A sum of squares for a Heisenberg magnet on an infinite comb

Site i has spin sᵢ and spin vector Sᵢ (ħ = 1). H is the sum of h over all shifts of the site numbers by multiples of 2. Enclose the ground-state energy per cell, e₀, for
  h = S₁·S₂ + S₁·S₃, with all spins 1/2

Bounds are rounded outwards (lower ones down, upper ones up). Percentages come from the rounded numbers as printed.

The aim is to write the energy as a constant plus squares A†A, whose means cannot be negative. Write [i j] for 4Sᵢ·Sⱼ. For spins ½, [i j]² = 3 − 2[i j] and [i j][j k] + [j k][i j] = 2[i k]. H is unchanged by shifts. Average the ground state over them, and write ≃ between operators that then have equal means. Let K = 4h = [1 2] + [1 3], and take
  A₁ = 7 + [1 3] + 2[3 4] + [3 5]
    A₁² = 67 + 12[1 3] + 20[3 4] + 12[3 5] + 4[1 4] + 2[1 5] + 4[4 5] ≃ 67 + 24[1 3] + 20[1 2] + 4[1 4] + 2[1 5] + 4[2 3]
  A₂ = [1 5] − 2[3 5] − 4[4 5]
    A₂² = 63 − 2[1 5] − 4[1 3] − 8[1 4] − 8[3 5] + 16[3 4] − 32[4 5] ≃ 63 − 2[1 5] − 12[1 3] − 8[1 4] + 16[1 2] − 32[2 3]
Let W = 8A₁² + A₂², and compare it with the energy term by term:
operator | coefficient in W | in 180K
[1 2] | 8·20 + 16 = 176 | 180
[1 3] | 8·24 − 12 = 180 | 180
[1 4] | 8·4 − 8 = 24 | 0
[1 5] | 8·2 − 2 = 14 | 0
[2 3] | 8·4 − 32 = 0 | 0
1 | 8·67 + 63 = 599 | 0
So 180K ≃ W − 599 + 4[1 2] − 24[1 4] − 14[1 5]. As ⟨W⟩ ≥ 0 and each bracket is −3 or 1, 4e₀ ≥ (−599 − 12 − 24 − 14)/180 = −649/180 ≥ −3.6056.

For an upper bound, take the state, repeated every two sites, with
  the singlet S₁·S₂ = −3/4
A bond between separate factors of the state gives ⟨Sᵢᶻ⟩⟨Sⱼᶻ⟩. This gives ⟨h⟩ = −3/4 = −0.75.

Hence −0.9014 ≤ e₀ ≤ −0.75, a gap of 20% of the trial energy's depth below the spectrum's mean (at 0). A ring of 12 sites gives −0.860 (uncertified).